⁶⁰Ni in Elliott's model with pairing: Casimir bounds

⁶⁰Ni is modelled as eight protons and twelve neutrons in the pf shell, a finite basis of ten oscillator orbitals, outside ⁴⁰Ca. In MeV,
H = −0.01 Q·Q − 0.2 P,
where Q = Σ √(16π/5) r²Y₂ is Elliott's quadrupole operator within the shell (oscillator length 1), and P is isovector pairing, which has the eigenvalue 10 on one fully coherent L = S = 0 pair. Bound the ground-state energy E.

After allowing for any numerical error, bounds are rounded outwards (lower ones down, upper ones up). Gaps come from the printed numbers.

E is at least the sum of the terms' separate minima, which group theory bounds. Q·Q = 4C − 3L(L + 1) ≤ 4C, with the SU(3) Casimir C = λ² + μ² + λμ + 3λ + 3μ. The orbital symmetry is a Young diagram of 20 boxes, with at most four columns (for the four spin–isospin states), the first two holding at least 12. Its greatest C comes from giving its rows to orbitals (n_z, n_x, n_y) in an extreme order, with λ = Σ(n_z − n_x) and μ = Σ(n_x − n_y). For [4 4 4 4 2 2],
4·(3,0,0) + 4·(2,1,0) + 4·(2,0,1) + 4·(1,2,0) + 2·(1,1,1) + 2·(0,3,0) = (34, 20, 6), so (λ, μ) = (14, 14) and C = 672.
Another order gives 4·(3,0,0) + 4·(2,1,0) + 4·(2,0,1) + 4·(1,2,0) + 2·(1,1,1) + 2·(1,0,2) = (36, 14, 10), so (λ, μ) = (22, 4) and C = 666.
Another order gives 4·(3,0,0) + 4·(2,1,0) + 4·(1,2,0) + 4·(0,3,0) + 2·(2,0,1) + 2·(1,1,1) = (30, 26, 4), so (λ, μ) = (4, 22) and C = 666.
The best eight of the 53 diagrams are:
diagram | quanta | (λ, μ) | C | −0.04 C
[4 4 4 4 2 2] | (34, 20, 6) | (14, 14) | 672 | −26.88
[4 4 4 4 2 1 1] | 4·(3,0,0) + 4·(2,1,0) + 4·(1,2,0) + 4·(0,3,0) + 2·(2,0,1) + (1,1,1) + (0,2,1) = (29, 27, 4) | (2, 23) | 654 | −26.16
[4 4 4 3 3 2] | 4·(3,0,0) + 4·(2,1,0) + 4·(2,0,1) + 3·(1,2,0) + 3·(1,1,1) + 2·(1,0,2) = (36, 13, 11) | (23, 2) | 654 | −26.16
[4 4 4 3 3 1 1] | 4·(3,0,0) + 4·(2,1,0) + 4·(2,0,1) + 3·(1,2,0) + 3·(1,1,1) + (1,0,2) + (0,3,0) = (35, 16, 9) | (19, 7) | 621 | −24.84
[4 4 4 3 2 2 1] | 4·(3,0,0) + 4·(2,1,0) + 4·(2,0,1) + 3·(1,2,0) + 2·(1,1,1) + 2·(1,0,2) + (0,3,0) = (35, 15, 10) | (20, 5) | 600 | −24
[4 4 4 4 1 1 1 1] | 4·(3,0,0) + 4·(2,1,0) + 4·(2,0,1) + 4·(1,2,0) + (1,1,1) + (1,0,2) + (0,3,0) + (0,2,1) = (34, 18, 8) | (16, 10) | 594 | −23.76
[4 4 3 3 3 3] | 4·(3,0,0) + 4·(2,1,0) + 3·(2,0,1) + 3·(1,2,0) + 3·(1,1,1) + 3·(0,3,0) = (32, 22, 6) | (10, 16) | 594 | −23.76
[4 4 4 3 2 1 1 1] | 4·(3,0,0) + 4·(2,1,0) + 4·(2,0,1) + 3·(1,2,0) + 2·(1,1,1) + (1,0,2) + (0,3,0) + (0,2,1) = (34, 17, 9) | (17, 8) | 564 | −22.56

The SO(5) quasi-spin Casimir gives P = (20 − v)(26 − v)/8 + [t(t + 1) − T(T + 1)]/2, when v nucleons of isospin t are unpaired. For T ≥ 2, its greatest values are 62 at (v, t, T) = (0, 0, 2), 55 at (0, 0, 4), 52 at (2, 1, 2), 49 at (2, 1, 3) and 48 at (2, 0, 3). Together, E ≥ −26.88 − 0.2·62 = −39.28 MeV.

The density-matrix conditions DQG (⟨O†O⟩ ≥ 0 for O quadratic in the nucleon operators) and T1, T2 (⟨O†O + OO†⟩ ≥ 0 for cubic O), averaged over isospin with ⟨T²⟩ ≥ 6, treat the terms together. The caps Q·Q ≤ 2688 and P ≤ 62 can be added to them. Gaps to the best upper bound are shares of the quadrupole energy's cap, 26.88 MeV, and the relaxations' means are uncertified.
method | bound | gap | ⟨Q·Q⟩ | ⟨P⟩ | time
separate minima | ≥ −39.28 | 42% | – | – | –
DQG | ≥ −61.34 | 124% | 4897.90 | 61.78 | 0.4 s
DQG, caps | ≥ −39.28 | 42% | 2688.00 | 62.00 | 0.3 s
DQG, T1, T2 | ≥ −35.52 | 28% | 2787.21 | 38.20 | 31 s
DQG, T1, T2, caps | ≥ −35.34 | 27% | 2688.00 | 42.28 | 35 s
Hartree–Fock | ≤ −28.04 | – | 2524.30 | 14.00 | 0.6 s

The DQG optimum exceeds Q·Q's cap by 2209.9. Adding one cap alone raises its bound to −39.29 for Q·Q, and the other changes nothing to these digits. With T1 and T2, the optimum exceeds Q·Q's cap by 99.21. Bounding only the mean of T² admits states of lower isospin, for which these caps needn't hold. In the best trial state, the terms fall short of their caps by 0.01·(2688 − 2524.30) ≈ 1.64 MeV (Q·Q) and 0.2·(62 − 14.00) ≈ 9.60 MeV (P). In all, −35.34 ≤ E ≤ −28.04 MeV, with the lower bound from the row for DQG, T1, T2 and caps, whose own certificate isn't printed. Since no other term can pass its cap, the ground state has ⟨Q·Q⟩ ≥ (28.04 − 0.2·62)/0.01 ≥ 1564.